Adsorbed layer on the checkerboard lattice, with V₁, V₂, V₂′, V₄ and V₅

The infinite checkerboard lattice consists of the integer points (x, y) with x + y odd, with metric R² = x² + y². Only symmetries that also keep the grid of points with x and y both even count. Each site has an occupation n = 0 or 1, and H = Σ V nᵢnⱼ, counting each pair once, with couplings labelled by symmetry class. The particles model adatoms on the bridge sites of an fcc(100) face, ignoring any lower symmetry of the substrate.

class | R² | example | pairs per site
1 | 2 | (1,0) to (0,1) | 2
2 | 4 | (−1,0) to (1,0) | 1
2′ | 4 | (0,1) to (2,1) | 1
4 | 10 | (3,0) to (0,1) | 4
5 | 16 | (−3,0) to (1,0) | 1

Bound the least energy per site E₀ at each coverage θ from 0 to 1/2, for (V₁, V₂, V₂′, V₄, V₅) = (10, −6, 3, 2, 2), (10, 6, 3, 3, −3), (10, −6, 7, 10, 6), (10, 5, −3, 2, 2), (12, 7, −12, 7, 6), (6, −1, 3, −1, −2), (3, 1, 1, 1, 1), (5, 4, 2, 3, 1) and (6, −3, 3, −2, −2).

With spatial averages θ = ⟨n⟩ and P = ⟨nᵢnⱼ⟩, the energy per site is E = 2V₁P₁ + V₂P₂ + V₂′P₂′ + 4V₄P₄ + V₅P₅. An inequality that holds in every state of a small cluster can be averaged over all the cluster's symmetry images. That makes it a linear constraint on these moments in any configuration, periodic or not. Below, a, b, c, … are the values on a cluster's sites, in order, and brackets give the classes of their pairs. Coexisting domains of two structures attain the chord between their points (θ, E). Kanamori's method proves a chord to be E₀ by writing E minus the chord as a sum of nonnegative terms.

For (10, −6, 3, 2, 2), E = 20P₁ − 6P₂ + 3P₂′ + 8P₄ + 2P₅. A search of periodic cells suggests these structures, with moments (θ, P₁, P₂, P₂′, P₄, P₅):
I: the empty lattice; (0, 0, 0, 0, 0, 0); E = 0
II: particles only where y ≡ 0 mod 4 (4-site cell); (1/4, 0, 1/4, 0, 0, 1/4); E = −1
III: particles only where x ≡ 1 mod 2 (2-site cell); (1/2, 0, 1/2, 1/2, 0, 1/2); E = −1/2

On the pair a (−1,0), b (1,0) [in class 2], L₁ = ⟨b(1−a)⟩ = θ − P₂ ≥ 0.
On the straight row a (−1,0), b (1,0), c (3,0) [ab, bc in class 2; ac in 5], the integer N = a−b+c has ⟨N⟩ = θ and ⟨N²⟩ = 3θ − 4P₂ + 2P₅, so N(N−1) ≥ 0 gives L₂ = θ − 2P₂ + P₅ ≥ 0.
Chord I–II is exact, as E + 4θ = 2L₁ + 2L₂ + 20P₁ + 3P₂′ + 8P₄ ≥ 0.
On a (1,0), b (−2,1), c (0,1), d (1,2) [ac, cd in 1; ad, bc in 2′; ab, bd in 4], N = a+b+c+d has ⟨N⟩ = 4θ and ⟨N²⟩ = 4θ + 4P₁ + 4P₂′ + 4P₄, so (N−1)(N−2) ≥ 0 gives L₃ = 1 − 4θ + 2P₁ + 2P₂′ + 2P₄ ≥ 0.
Chord II–III is exact, as E − (2θ − 3/2) = 2L₁ + 2L₂ + (3/2)L₃ + 17P₁ + 5P₄ ≥ 0.

So at chemical potential μ the ground state has θ = 1/4 for −4 < μ < 2. A linear program at fixed θ also bounds E₀, starting from the range that the one-site moment leaves each term alone (Fréchet's inequalities). The table gives its bound at the θ of II and III as larger clusters are admitted, and the worst gap there, relative to the 29/4 by which III beats a random arrangement with the same θ, which has E = 27/4.

θ | 1/4 | 1/2 | gap
each term alone (Fréchet) | −3/2 | −3 | 34%
plus L on ≤ 3 sites | −1 | −2 | 21%
plus L on ≤ 4 sites | −1 | −1/2 | 0

For (10, 6, 3, 3, −3), E = 20P₁ + 6P₂ + 3P₂′ + 12P₄ − 3P₅. The candidates are:
I: θ = 0, E = 0
IV: particles only at (1,0), with periods (2,2), (2,−2) (4-site √2×√2 cell); (1/4, 0, 0, 0, 0, 1/4); E = −3/4
III: θ = 1/2, E = 3

On (−3,0), (1,0) [in class 5], L₄ = ⟨b(1−a)⟩ = θ − P₅ ≥ 0.
Chord I–IV is exact, as E + 3θ = 3L₄ + 20P₁ + 6P₂ + 3P₂′ + 12P₄ ≥ 0.
On the square a (0,−1), b (−1,0), c (1,0), d (0,1) [ab, ac, bd, cd in 1; ad, bc in 2], N = a+b+c+d has ⟨N⟩ = 4θ and ⟨N²⟩ = 4θ + 8P₁ + 4P₂, so (N−1)(N−2) ≥ 0 gives L₅ = 1 − 4θ + 4P₁ + 2P₂ ≥ 0.
Chord IV–III is exact, as E − (15θ − 9/2) = (3/2)L₃ + 3L₄ + 3L₅ + 5P₁ + 9P₄ ≥ 0.
So θ = 1/4 for −3 < μ < 15. At θ = 1/2 the linear program's bound, with Fréchet's inequalities always kept, drops from 3 to 3/2 without L₃ and 0 without L₅. No other single L matters there.

For (10, −6, 7, 10, 6), E = 20P₁ − 6P₂ + 7P₂′ + 40P₄ + 6P₅. The candidates are:
I: θ = 0, E = 0
V: particles only where 2x + y ≡ 1, 3 mod 8 (8-site cell); (1/4, 0, 1/8, 0, 0, 0); E = −3/4
III: θ = 1/2, E = 7/2

Chord I–V is exact, as E + 3θ = 3L₂ + 20P₁ + 7P₂′ + 40P₄ + 3P₅ ≥ 0.
On a (−1,0), b (3,0), c (0,1), d (2,1) [ac, bd in 1; cd in 2′; ad, bc in 4; ab in 5], N = a+b+c+d has ⟨N⟩ = 4θ and ⟨N²⟩ = 4θ + 4P₁ + 2P₂′ + 4P₄ + 2P₅, so (N−1)(N−2) ≥ 0 gives L₆ = 1 − 4θ + 2P₁ + P₂′ + 2P₄ + P₅ ≥ 0.
Chord V–III is exact, as E − (17θ − 5) = 3L₂ + 2L₃ + 3L₆ + 10P₁ + 30P₄ ≥ 0.
So θ = 1/4 for −3 < μ < 17.

For (10, 5, −3, 2, 2), E = 20P₁ + 5P₂ − 3P₂′ + 8P₄ + 2P₅. The candidates are:
I: θ = 0, E = 0
VI: particles only where y ≡ 1 mod 6 (6-site cell); (1/6, 0, 0, 1/6, 0, 0); E = −1/2
VII: particles only where y ≡ 1 mod 4 (4-site cell); (1/4, 0, 0, 1/4, 0, 1/4); E = −1/4
VIII: particles only where y ≡ 1, 3 mod 6 (6-site cell); (1/3, 0, 1/6, 1/3, 0, 1/6); E = 1/6
III: θ = 1/2, E = 2

On (0,1), (2,1) [in class 2′], L₇ = ⟨b(1−a)⟩ = θ − P₂′ ≥ 0.
Chord I–VI is exact, as E + 3θ = 3L₇ + 20P₁ + 5P₂ + 8P₄ + 2P₅ ≥ 0.
On a (0,−1), b (−1,0), c (1,0), d (3,0), e (0,1), f (3,2), g (0,3), add these lines, whose means follow the arrows:
  −(a + b + c + e + g) → −5θ
  ab + ac + be + ce → 4P₁
  ae + bc + cd + eg → 4P₂
  −df → −P₂′
  ad + bg + cg + ef + fg → 5P₄
  ag + bd → 2P₅
Over 2⁷ states the least sum is −1, so L₈ = 1 − 5θ + 4P₁ + 4P₂ − P₂′ + 5P₄ + 2P₅ ≥ 0.
Chord VI–VII is exact, as E − (3θ − 1) = 2L₇ + L₈ + 16P₁ + P₂ + 3P₄ ≥ 0.
Chord VII–VIII is exact, as E − (5θ − 3/2) = (1/2)L₅ + 2L₇ + L₈ + 14P₁ + 3P₄ ≥ 0.
On a (0,−1), b (−3,0), c (1,0), d (0,1) [ac, cd in 1; ad in 2; ab, bd in 4; bc in 5], N = a+b+c+d has ⟨N⟩ = 4θ and ⟨N²⟩ = 4θ + 4P₁ + 2P₂ + 4P₄ + 2P₅, so (N−1)(N−2) ≥ 0 gives L₉ = 1 − 4θ + 2P₁ + P₂ + 2P₄ + P₅ ≥ 0.
Chord VIII–III is exact, as E − (11θ − 7/2) = (3/2)L₅ + 3L₇ + 2L₉ + 10P₁ + 4P₄ ≥ 0.
So θ = 1/6 for −3 < μ < 3, θ = 1/4 for 3 < μ < 5 and θ = 1/3 for 5 < μ < 11. At θ = 1/2 the linear program's bound drops from 2 to 3/2 without L₅. No other single L matters there.

For (12, 7, −12, 7, 6), E = 24P₁ + 7P₂ − 12P₂′ + 28P₄ + 6P₅. The candidates are:
I: θ = 0, E = 0
VI: θ = 1/6, E = −2
IX: particles only where y ≡ 1, 3 mod 8 (8-site cell); (1/4, 0, 1/8, 1/4, 0, 0); E = −17/8
VIII: θ = 1/3, E = −11/6
III: θ = 1/2, E = 1/2

Chord I–VI is exact, as E + 12θ = 12L₇ + 24P₁ + 7P₂ + 28P₄ + 6P₅ ≥ 0.
Chord VI–IX is exact, as E − (−(3/2)θ − 7/4) = (41/4)L₇ + (7/4)L₈ + 17P₁ + (77/4)P₄ + (5/2)P₅ ≥ 0.
On a (−2,−1), b (−3,0), c (1,0), d (1,2), e (0,3) [ab, de in 1; cd in 2′; ac, ce in 4; bc in 5; ad, be in a further class 6, with R² = 18; ae, bd in a further class 7, with R² = 20], N = a+b+2c−d+e has ⟨N⟩ = 4θ and ⟨N²⟩ = 8θ − 4P₂′ + 8P₄ + 4P₅, so (N−1)(N−2) ≥ 0 gives L₁₀ = 1 − 2θ − 2P₂′ + 4P₄ + 2P₅ ≥ 0.
Chord IX–VIII is exact, as E − ((7/2)θ − 3) = (31/4)L₇ + (7/4)L₈ + (5/4)L₁₀ + 17P₁ + (57/4)P₄ ≥ 0.
Chord VIII–III is exact, as E − (14θ − 13/2) = (7/2)L₅ + 6L₇ + 3L₁₀ + 10P₁ + 16P₄ ≥ 0.
So θ = 1/6 for −12 < μ < −3/2, θ = 1/4 for −3/2 < μ < 7/2 and θ = 1/3 for 7/2 < μ < 14.

For (6, −1, 3, −1, −2), E = 12P₁ − P₂ + 3P₂′ − 4P₄ − 2P₅. The candidates are:
I: θ = 0, E = 0
X: particles only at (1,−2), (0,1), (1,4), with periods (4,0), (2,6) (12-site cell); (1/4, 0, 1/6, 0, 1/12, 1/6); E = −5/6
XI: particles only where y ≡ 0 mod 3 (6-site cell); (1/3, 0, 1/6, 1/6, 1/6, 1/6); E = −2/3
III: θ = 1/2, E = 0

On (1,0), (3,0), (0,1) [ac in 1; ab in 2; bc in 4], (a−b+c)(a−b+c−1) ≥ 0 gives L₁₁ = θ + P₁ − P₂ − P₄ ≥ 0.
On (−3,0), (1,0), (0,1) [bc in 1; ac in 4; ab in 5], (b+c−a)(b+c−a−1) ≥ 0 gives L₁₂ = θ + P₁ − P₄ − P₅ ≥ 0.
On a (−1,0), b (1,0), c (3,0), d (0,1), e (2,1), f (0,3), g (2,3), add:
  a + c + f + g → 4θ
  ad + bd + be + ce → 4P₁
  −(df + eg) → −2P₂
  fg → P₂′
  −(ae + af + bf + bg + cd + cg) → −6P₄
  −ac → −P₅
Over 2⁷ states the least sum is 0, so L₁₃ = 4θ + 4P₁ − 2P₂ + P₂′ − 6P₄ − P₅ ≥ 0.
Chord I–X is exact, as E + (10/3)θ = (1/3)L₁₁ + (5/3)L₁₂ + (1/3)L₁₃ + (26/3)P₁ + (8/3)P₂′ ≥ 0.
On the square a (1,0), b (0,1), c (2,1), d (1,2) [ab, ac, bd, cd in 1; ad, bc in 2′], N = a+b+c+d has ⟨N⟩ = 4θ and ⟨N²⟩ = 4θ + 8P₁ + 4P₂′, so (N−1)(N−2) ≥ 0 gives L₁₄ = 1 − 4θ + 4P₁ + 2P₂′ ≥ 0.
Chord X–XI is exact, as E − (2θ − 4/3) = (1/3)L₁₁ + (5/3)L₁₂ + (1/3)L₁₃ + (4/3)L₁₄ + (10/3)P₁ ≥ 0.
Chord XI–III is exact, as E − (4θ − 2) = (1/2)L₅ + 2L₁₁ + 2L₁₂ + (3/2)L₁₄ ≥ 0.
So θ = 1/4 for −10/3 < μ < 2 and θ = 1/3 for 2 < μ < 4. At θ = 1/2 the linear program's bound drops from 0 to −1/3 without L₅, −1/5 without L₁₁, −1/3 without L₁₂ and −1/2 without L₁₄. No other single L matters there.

For (3, 1, 1, 1, 1), E = 6P₁ + P₂ + P₂′ + 4P₄ + P₅. The candidates are:
I: θ = 0, E = 0
XII: particles only where 2x + y ≡ 1 mod 6 (6-site cell); (1/6, 0, 0, 0, 0, 0); E = 0
V: θ = 1/4, E = 1/8
XIII: particles only where 2x + y ≡ 0, 2 mod 6 (6-site cell); (1/3, 0, 1/6, 1/6, 0, 1/6); E = 1/2
III: θ = 1/2, E = 3/2

Chord I–XII is exact, as E = 6P₁ + P₂ + P₂′ + 4P₄ + P₅ ≥ 0.
On a (0,−1), b (2,−1), c (−1,0), d (1,0), e (3,0), f (0,1), g (2,1), k (1,2), add:
  k − (a + b + c + d + e + f + g) → −6θ
  ac + ad + bd + be + cf + df + dg + eg → 8P₁
  af + bg + cd + de → 4P₂
  ab + fg → 2P₂′
  ae + bc + cg + ef → 4P₄
  2ce → 2P₅
  ag + bf − (ck + ek) → 0, in a further class 3, with R² = 8
Over 2⁸ states the least sum is −1, so L₁₅ = 1 − 6θ + 8P₁ + 4P₂ + 2P₂′ + 4P₄ + 2P₅ ≥ 0.
Chord XII–V is exact, as E − ((3/2)θ − 1/4) = (1/4)L₁₅ + 4P₁ + (1/2)P₂′ + 3P₄ + (1/2)P₅ ≥ 0.
On a (−1,0), b (1,0), c (3,0), d (0,1), e (2,1) [ad, bd, be, ce in 1; ab, bc in 2; de in 2′; ae, cd in 4; ac in 5], N = a+b+c+d+e has ⟨N⟩ = 5θ and ⟨N²⟩ = 5θ + 8P₁ + 4P₂ + 2P₂′ + 4P₄ + 2P₅, so (N−1)(N−2) ≥ 0 gives L₁₆ = 1 − 5θ + 4P₁ + 2P₂ + P₂′ + 2P₄ + P₅ ≥ 0.
Chord V–XIII is exact, as E − ((9/2)θ − 1) = (1/2)L₆ + (1/2)L₁₆ + 3P₁ + 2P₄ ≥ 0.
Chord XIII–III is exact, as E − (6θ − 3/2) = (1/2)L₅ + L₆ + 2P₁ + 2P₄ ≥ 0.
So θ = 1/6 for 0 < μ < 3/2, θ = 1/4 for 3/2 < μ < 9/2 and θ = 1/3 for 9/2 < μ < 6.

For (5, 4, 2, 3, 1), E = 10P₁ + 4P₂ + 2P₂′ + 12P₄ + P₅. The candidates are:
I: θ = 0, E = 0
XII: θ = 1/6, E = 0
IV: θ = 1/4, E = 1/4
XIII: θ = 1/3, E = 7/6
III: θ = 1/2, E = 7/2

Chord I–XII is exact, as E = 10P₁ + 4P₂ + 2P₂′ + 12P₄ + P₅ ≥ 0.
Chord XII–IV is exact, as E − (3θ − 1/2) = (1/2)L₁₅ + 6P₁ + 2P₂ + P₂′ + 10P₄ ≥ 0.
Chord IV–XIII is exact, as E − (11θ − 5/2) = (1/2)L₃ + L₅ + L₁₆ + P₁ + 9P₄ ≥ 0.
Chord XIII–III is exact, as E − (14θ − 7/2) = L₃ + (3/2)L₅ + L₉ + 8P₄ ≥ 0.
So θ = 1/6 for 0 < μ < 3, θ = 1/4 for 3 < μ < 11 and θ = 1/3 for 11 < μ < 14. At θ = 1/2 the linear program's bound drops from 7/2 to 3 without L₃ and 33/10 without L₉. No other single L matters there.

For (6, −3, 3, −2, −2), E = 12P₁ − 3P₂ + 3P₂′ − 8P₄ − 2P₅. The candidates are:
I: θ = 0, E = 0
X: θ = 1/4, E = −3/2
XI: θ = 1/3, E = −5/3
XIV: particles only at (1,−2), (3,−2), (1,0), (3,0), (0,1), (0,3), (2,3), (0,5), with periods (4,0), (0,8) (16-site cell); (1/2, 1/8, 3/8, 1/4, 1/4, 3/8); E = −13/8

Chord I–X is exact, as E + 6θ = L₁₁ + L₁₂ + L₁₃ + 6P₁ + 2P₂′ ≥ 0.
Chord X–XI is exact, as E − (−2θ − 1) = L₁₁ + L₁₂ + L₁₃ + L₁₄ + 2P₁ ≥ 0.
On a (0,−1), b (−1,0), c (1,0), d (3,0), e (0,1) [ab, ac, be, ce in 1; ae, bc, cd in 2; ad, de in 4; bd in 5], N = a+b+c−d+e has ⟨N⟩ = 3θ and ⟨N²⟩ = 5θ + 8P₁ + 2P₂ − 4P₄ − 2P₅, so (N−1)(N−2) ≥ 0 gives L₁₇ = 1 − 2θ + 4P₁ + P₂ − 2P₄ − P₅ ≥ 0.
On a (0,−1), b (2,−1), c (−1,0), d (1,0), e (3,0), f (0,1), g (2,1), k (−1,2), l (1,2), m (3,2), add:
  3(c + e) + 2(a + b) + k + m − (f + g) − 2d → 8θ
  3(fk + gm) + 2(ad + bd + df + dg + fl + gl) + cf + eg → 20P₁
  −2(af + bg + cd + de) → −8P₂
  2ab + ck + em → 4P₂′
  −2(ae + ak + al + bc + bl + bm + cg + ef + fm + gk) → −20P₄
  −2(ce + km) → −4P₅
Over 2¹⁰ states the least sum is −2, so L₁₈ = 1 + 4θ + 10P₁ − 4P₂ + 2P₂′ − 10P₄ − 2P₅ ≥ 0.
Chord XI–XIV is exact, as E − ((1/4)θ − 7/4) = (3/4)L₁₁ + (1/2)L₁₂ + (7/8)L₁₄ + (1/4)L₁₇ + (5/8)L₁₈ ≥ 0.
So θ = 1/4 for −6 < μ < −2 and θ = 1/3 for −2 < μ < 1/4. At θ = 1/2 the linear program's bound drops from −13/8 to −5/3 without L₁₁, −5/3 without L₁₂, −11/6 without L₁₄, −5/3 without L₁₇ and −12/7 without L₁₈. No other single L matters there.

The searches whose results were kept took 0.5 s.